Pairing of 16 active protons in the orbits above ¹³²Sn: quasi-spin bounds

Above a frozen core, the model keeps five levels (g7/2, d5/2, d3/2, h11/2, s1/2) at ε = 0, 1, 2.4, 2.8, 3 MeV, with room for Ω = 4, 3, 2, 6, 1 time-reversed pairs. All 16 protons are paired (seniority 0). With p_j pairs in level j, and S₊ = Σ S_j₊ creating a pair in any state,
H = 2 p₂ + 4.8 p₃ + 5.6 p₄ + 6 p₅ − G S₊S₋, G = 0.2 MeV.
Bound the lowest energy E in this sector.

Bounds are rounded outwards (lower ones down, upper ones up), and the terms that go into them to the safe side. Gaps come from the printed numbers, unless stated otherwise.

The levels are quasi-spins 2, 3/2, 1, 3, 1/2, with S_j₊S_j₋ = p_j(Ω_j − p_j + 1). The Fermi sea p = (4, 3, 1, 0, 0) gives E ≤ 10.8 − 0.2·(4·1 + 3·1 + 1·2) = 9. The total quasi-spin is ≤ 8, so its Casimir gives S₊S₋ ≤ 8·9 = 72 and E ≥ 10.8 − 0.2·72 = −3.6. The state φ that attains 72 fills each level to 1/2, and has energy (1/2)·55.2 − 14.4 ≤ 13.200.

Cauchy–Schwarz. With weights w = 0.245, 0.245, 0.156, 0.301, 0.053 of sum 1, S₊S₋ ≤ Σ S_j₊S_j₋/w_j, so H ≥ Σ f_j(p_j) with convex f_j:
f₁ = −(0.2/0.245) p(5 − p), increments −3.265, −1.633, 0, 1.633
f₂ = 2 p − (0.2/0.245) p(4 − p), increments −0.449, 1.184, 2.816
f₃ = 4.8 p − (0.2/0.156) p(3 − p), increments 2.236, 4.800
f₄ = 5.6 p − (0.2/0.301) p(7 − p), increments 1.613, 2.942, 4.271, 5.600, 6.929, 8.258
f₅ = 6 p − (0.2/0.053) p(2 − p), increments 2.226
The 8 smallest increments end at 2.226 (next: 2.236) and give p = (4, 2, 0, 1, 1), so E ≥ −3.2654 + 0.7346 + 0 + 1.6132 + 2.2264 ≥ 1.308.

Pair vibrations (RPA). Close the lowest two levels, with seven pairs and energy 6. Let b = S_j₋/√Ω_j above and S_j₊/√Ω_j below. Then b†b is at most the number of excitations and [b, b†] ≤ 1, so Bogoliubov's sum of squares for true bosons, if stable, still bounds H from below. Give the bosons the coupling 0.12, and bound the other 0.08 of G by the Casimir. The modes solve
4/z + 3/(z − 2) + 2/(4.8 − z) + 6/(5.6 − z) + 1/(6 − z) = 1/0.12.
At z = 3.7336 the left side is at most 1.07136 + 1.73051 + 1.87547 + 3.21475 + 0.44123 < 1/0.12, so this chemical potential is stable, and the roots below that are ≤ 0.4716 and 2.8916. Their shifts from the closed levels give the zero-point energy, and the extra pair counts at the chemical potential, so E ≥ 6 + 3.7336 − (0.4716 − 0) − (2.8916 − 2) − 0.08·72 ≥ 2.610.

Barta. No off-diagonal element of H is positive, so E is at least the least local energy Hψ/ψ of any ψ > 0. With the amplitude Π x_j^p_j on each placement of the 8 pairs, Hψ/ψ = Σ 2ε_j p_j − G[8 + (Σ p_j/x_j)(Σ (Ω_j − p_j) x_j)]. For x = 1, 0.96, 0.43, 0.3, 0.28, the five lowest of the 110 fillings p and the highest are
(4, 3, 1, 0, 0): 10.8 − 0.2·(8 + 9.4506·2.51) ≥ 4.455
(4, 3, 0, 1, 0): 11.6 − 0.2·(8 + (251/24)·2.64) ≥ 4.478
(4, 3, 0, 0, 1): 12 − 0.2·(8 + 10.6965·2.66) ≥ 4.709
(4, 0, 0, 4, 0): 22.4 − 0.2·(8 + (52/3)·4.62) ≥ 4.784
(1, 0, 0, 6, 1): 39.6 − 0.2·(8 + 24.5715·6.74) ≥ 4.877
(0, 3, 2, 2, 1): 32.8 − 0.2·(8 + 18.0143·5.2) ≥ 12.465
So E ≥ 4.455.

Two-level pieces. Write H as a sum of four pieces, each with one step of the spectrum and a share of G, so that E is at least the sum of their minima. With q pairs above level k, a piece is tridiagonal in q, for two quasi-spins that Perron–Frobenius makes maximal.
k | piece | quasi-spins | q | lowest ≥
1 | 2 q − 0.028 S₊S₋ | 2, 6 | 4 to 8 | 6.8121
2 | 2.8 q − 0.132 S₊S₋ | 7/2, 9/2 | 1 to 8 | −0.7585
3 | 0.8 q − 0.038 S₊S₋ | 9/2, 7/2 | 0 to 7 | −1.0296
4 | 0.4 q − 0.002 S₊S₋ | 15/2, 1/2 | 0 to 1 | −0.1287
Piece 1 has diagonal (6.88, 8.712, 10.656, 12.712, 14.88) and off-diagonal −0.028·(√160, √252, √252, √160). Shifted by −6.8121, its pivots are 0.0679, 0.0525, 0.0791, 3.40, 8.0 > 0.
Piece 2 has diagonal (0.688, 1.904, 3.648, 5.92, 8.72, 12.048, 15.904, 20.288) and off-diagonal −0.132·(√112, √252, √360, 20, √360, √252, √112). Shifted by 0.7585, its pivots are 1.45, 1.31, 1.06, 0.780, 0.539, 1.16, 12.9, 21 > 0.
Piece 4 has diagonal (−0.128, 0.272) and off-diagonal −0.002·(8). Shifted by 0.1287, its pivots are 0.000700, 0.035 > 0.
Summing all four, E ≥ 4.895.

The projected BCS state (S₁₊ + 0.62 S₂₊ + 0.2 S₃₊ + 0.15 S₄₊ + 0.14 S₅₊)⁸|0⟩/8! has a squared norm of about 0.0348, the t⁸ coefficient of (1 + t)⁴ (1 + 0.3844 t)³ (1 + 0.04 t)² (1 + 0.0225 t)⁶ (1 + 0.0196 t). It has ⟨p⟩ ≈ 3.72, 2.50, 0.571, 1.05, 0.155 and, from unrounded values, Σ 2ε_j⟨p_j⟩ ≤ 14.57164 and ⟨S₊S₋⟩ ≥ 42.13812, so E ≤ 14.57164 − 0.2·42.13812 ≤ 6.1441. Barta's least and greatest local energies Hψ/ψ for a converged ψ > 0 (110 components, 20 ms) give 6.1147 ≤ E ≤ 6.1148, with ⟨p⟩ ≈ 3.72, 2.49, 0.583, 1.07, 0.144. That upper bound is a gain of 2.8852 MeV on the sea, of which this projected state misses 1.0%.

The column G = 0.2 gives the gap from each lower bound above to 6.1148, as a share of that gain. The other two use their own gains, and retuned, unrounded bounds.
method | G = 0.05 | G = 0.2 | G = 0.8 | time
Casimir | 2797% | 337% | 42% | <1 ms
Cauchy–Schwarz | 676% | 167% | 63% | 40 ms
bosons | 15% | 121% | 24% | 0.1 s
Barta | 258% | 58% | 3.0% | 20 ms
two-level pieces | 308% | 42% | 1.6% | 80 ms